Contact forces on a line: energy bounds for ABCD with masses 3 : 1 : 1 : 1

Particles on a continuous line, at zero total momentum, have H = Σpᵢ²/2mᵢ − Σgᵢⱼ δ(xᵢ − xⱼ), with ħ = 1, masses m_A = 3, m_B = 1, m_C = 1 and m_D = 1, and couplings g_AB = 3, g_AC = 1, g_AD = −1, g_BC = 2, g_BD = 3 and g_CD = 0. Bound the bottom E of the spectrum of ABCD, and test its stability.

Bounds given as decimals are rounded outwards (lower ones down, upper ones up), and decimal values of ε down. Percentages come from the printed numbers.

Pairs. If the kinetic energy is shared out as Σaᵢⱼpᵢⱼ², with pᵢⱼ conjugate to xᵢ − xⱼ, each attractive pair contributes at least −g²/4a. With μ the reduced mass, the naive a = 1/(6μ) drops the pairs' overall motion, and Hall and Post's a = (mᵢ + mⱼ)/(2μΣm) does not. Their optimized version also mixes spectators' momenta into each pᵢⱼ (particles are numbered alphabetically). Percentages are gaps to the best upper bound, relative to its size.
The attractive pairs AB, AC, BC and BD get a = (2/9, 2/9, 1/3, 1/3) and E ≥ −81/8 − 9/8 − 3 − 27/4 = −21 (182%), or a = (4/9, 4/9, 1/3, 1/3) and E ≥ −81/16 − 9/16 − 3 − 27/4 = −123/8 (106%). With p₁₂ = (p₁ − p₂)/2 + (1/10)p₃ − (1/58)p₄, p₁₃ = (p₁ − p₃)/2 + (89/294)p₂ + (85/294)p₄, p₂₃ = (p₂ − p₃)/2 + (149/646)p₁ + (175/646)p₄ and p₂₄ = (p₂ − p₄)/2 + (169/618)p₁ + (161/618)p₃, the shares can be a = (0.57169, 0.26929, 0.57267, 0.83638), rounded down, and E ≥ −9.301 (25%).

Orderings. Cut space into the orderings of the particles, and split each contact's g into shares y and y′ for the two orderings that meet there. In one ordering, give the particles numbers u that step up by y from left to right. Completing the squares |∂ᵢΨ + 2mᵢuᵢΨ|², with Σmu shifted to 0, absorbs those shares and leaves the energy ε = −2[Σmu² − (Σmu)²/Σm], so E ≥ min ε. One choice is y = g/2. Another is Barta's, 2mᵢuᵢ = −∂ᵢ ln ψ for ψ = exp(−Σκᵢⱼ|xᵢ − xⱼ|) with κ = μg, and then ε is ψ's local energy. Mirror images are counted together.
Here κ = 9/4 (AB), 3/4 (AC), −3/4 (AD), 1 (BC), 3/2 (BD) and 0 (CD).
ordering | ε for y = g/2 | 2mu from ψ | its ε
ABCD | −185/12 | −9/4, −1/4, 7/4, 3/4 | −43/16
ABDC | −87/4 | −9/4, −1/4, 3/4, 7/4 | −43/16
ACBD | −44/3 | −9/4, −1/4, 7/4, 3/4 | −43/16
ACDB | −6 | −9/4, −1/4, −9/4, 19/4 | −235/16
ADBC | −101/12 | −9/4, −9/4, 11/4, 7/4 | −139/16
ADCB | −17/12 | −9/4, −9/4, −1/4, 19/4 | −235/16
BACD | −65/12 | −19/4, 9/4, 7/4, 3/4 | −223/16
BADC | −41/12 | −19/4, 9/4, 3/4, 7/4 | −223/16
BCAD | −41/12 | −19/4, 1/4, 15/4, 3/4 | −223/16
BDAC | −3 | −19/4, 9/4, 3/4, 7/4 | −247/16
CABD | −53/3 | −7/4, −3/4, 7/4, 3/4 | −55/16
CBAD | −43/4 | −7/4, −11/4, 15/4, 3/4 | −127/16
Halving is limited by ABDC, where u = (0, 3/2, 3, 3) and E ≥ −2[81/4 − (15/2)²/6] = −87/4 (192%). Barta's choice is limited by BDAC, and gives E ≥ −247/16 (107%).

Best shares. Maximizing min ε, with y + y′ ≥ g at each contact, is a convex problem, whose solution is rounded here. The last column compares its multipliers with the orderings' probabilities in the best one-term trial state, each rounded so that they add up to 1.
ordering | y | ε | probability
ABCD | 1.1, 0.81, −0.24 | −7.994 | 0.081 / 0.111
ABDC | 0.89, 0.8, 0.24 | −7.967 | 0.061 / 0.083
ACBD | 0.31, 1.19, 0.53 | −8.019 | 0.073 / 0.105
ACDB | 0.41, −0.77, 2.47 | −7.945 | 0.057 / 0.039
ADBC | −0.85, 2.2, 0.09 | −7.983 | 0.060 / 0.059
ADCB | −0.79, 0.77, 1.91 | −8.005 | 0.040 / 0.029
BACD | 1.9, 0.66, −0.37 | −7.959 | 0.108 / 0.089
BADC | 2.11, −0.04, 0.37 | −8.022 | 0.077 / 0.067
BCAD | 1.93, 0.34, −0.21 | −7.975 | 0.082 / 0.063
BDAC | 2.61, −0.96, 0.59 | −7.982 | 0.104 / 0.063
CABD | 0.69, 1.27, 0.39 | −8.017 | 0.132 / 0.167
CBAD | 0.07, 1.73, −0.15 | −7.997 | 0.125 / 0.125
So E ≥ −8.022, and with six decimals in y, E ≥ −7.990 (7.2%, 0.09 s).

Upper bounds. The state exp(−Σ c × gap between neighbours) is continuous if each rate c depends only on the two groups that the gap separates, and an ordering then has weight Π1/c, as does its mirror image.
Barta's ψ has c = 9/4 (A|BCD), 19/4 (B|ACD), 7/4 (C|ABD), 3/4 (D|ABC), 5/2 (AB|CD), 5/2 (AC|BD) and 9/2 (AD|BC), and the weighted mean of its ε gives E ≤ −6.362. Rates (3.2, 4, 2, 1.5, 3.1, 3.3, 4.4) give −7.228, and a sum of six such terms gives −7.455 (11 s).

Result. The same method bounds the fragments, whose energies are the break-up thresholds. For the whole cluster, −7.990 ≤ E ≤ −7.455. The thresholds obey E(ABC) ≥ −5.863, E(ABD) ≥ −5.546, E(BCD) ≥ −3.453 and E(CD) + E(AB) ≥ −3.375, and the rest are no lower than the last, so ABCD is stable by at least 1.5.